Lowest level of an octomino with free and attractive walls

· A B ·
C D E F
· G H ·

In the union of these 8 unit squares, a particle has the energy ∫|∇ψ|² + ∮αψ², so that ∂ψ/∂n + αψ = 0 on the boundary. Here α = −1 along the left of G, the top of AB and the bottom of F; and α = 0 (free, or Neumann) on every other wall. Bound the lowest eigenvalue λ, in the continuum. Where is the coarse lower bound's slack?

Bounds are rounded outwards (lower ones down, upper ones up). Gaps come from the printed bounds.

A constant ψ gives λ ≤ (−1×4)/8 = −1/2. Along a straight run of squares, the energy per unit probability is at least the lowest level of an interval with the same length and end coefficients.

direction | runs | length | α at the ends | level ≥
along x | AB | 2 | 0, 0 | 0
along x | CDEF | 4 | 0, 0 | 0
along x | GH | 2 | −1, 0 | −1.067
along y | ADG, BEH | 3 | −1, 0 | −1.010
along y | C | 1 | 0, 0 | 0
along y | F | 1 | −1, 0 | −1.440

No square's two runs are cheaper than G's, so slicing gives λ ≥ −2.077.

From above, try a piecewise bilinear ψ with these corner values:

 · 20 20 20  ·
 3  6  8  7  5
 4  4  4  5 10
 ·  6  3  3  ·

Summed over A to H, ∫|∇ψ|² = (1024 + 940 + 24 + 64 + 58 + 76 + 24 + 16)/6 = 371 and ∫ψ² = (7072 + 7276 + 660 + 1120 + 1324 + 1666 + 660 + 514)/36 = 1691/3. The integral of ψ² is 2651/3 where α = −1. So λ ≤ −1538/1691 ≤ −0.9095.

Hersch's method gives each shared edge its own number p, and adds p∫ψ² over that edge to the energy on one side and −p∫ψ² on the other, which changes nothing in total. Each square then separates into intervals with these Robin coefficients at their ends (α at walls), and λ is at least the lowest square's level. The table gives each interval's two coefficients and its ground state, with rounded constants and coordinates measured within the square, and adds up the exact levels, each rounded down.

square | x ends: ground state | y ends: ground state | level ≥
A | (0, −0.06): cosh(0.247x) | (1.03, −1): sinh(0.995y + 2.0) | −0.062 − 0.991 = −1.053
B | (0.06, 0): cos(0.243(1−x)) | (0.69, −1): cosh(1.05y + 0.79) | 0.058 − 1.107 = −1.049
C | (0, −0.79): cosh(1.02x) | (0, 0): 1 | −1.049
D | (0.79, 0.04): cos(0.817x − 0.77) | (−0.31, −1.03): cosh(1.31y − 0.24) | 0.667 − 1.710 = −1.043
E | (−0.04, −0.45): cosh(0.749x − 0.053) | (0.66, −0.69): cosh(0.700y + 1.8) | −0.561 − 0.491 = −1.052
F | (0.45, 0): cos(0.624(1−x)) | (−1, 0): cosh(1.20(1−y)) | 0.389 − 1.440 = −1.051
G | (−1, 0.2): cosh(1.15(1−x) + 0.18) | (0, 0.31): cos(0.530y) | −1.326 + 0.280 = −1.046
H | (−0.2, 0): cosh(0.463(1−x)) | (0, −0.66): cosh(0.913y) | −0.215 − 0.835 = −1.050

Hence λ ≥ −1.053, set by A. Subdividing tightens this. Each row below uses the optimal p on its grid for the lower bound, and Rayleigh–Ritz with piecewise biquadratic functions for the upper one. Graded parts grow as 1:3:5:… from both ends.

parts per side | numbers p | functions | lower | upper | gap/(−upper) | time
1 | 9 | 47 | −1.050 | −1.005 | 4.5% | 9 ms
2 equal | 50 | 157 | −1.027 | −1.010 | 1.7% | 20 ms
4 graded | 228 | 569 | −1.0172 | −1.0126 | 0.45% | 30 ms
8 graded | 968 | 2161 | −1.0143 | −1.0130 | 0.13% | 70 ms
16 graded | 3984 | 8417 | −1.01338 | −1.01307 | 0.031% | 0.4 s

With undivided squares, the best p makes all 8 levels equal, and their Lagrange multipliers act as probabilities. On the best trial state the 8 inequalities have a total slack of −1.01307 − (−1.050) ≈ 0.037. The shares, uncertified, are:

square | multiplier | trial probability | slack
B | 34.5% | 34.7% | 4.8%
A | 31.9% | 33.1% | 3.8%
F | 12.8% | 10.4% | 36.4%
E | 7.1% | 6.7% | 22.4%
D | 5.1% | 5.4% | 11.4%
G | 4.7% | 4.6% | 10.1%
H | 2.1% | 2.7% | 6.0%
C | 1.8% | 2.4% | 5.1%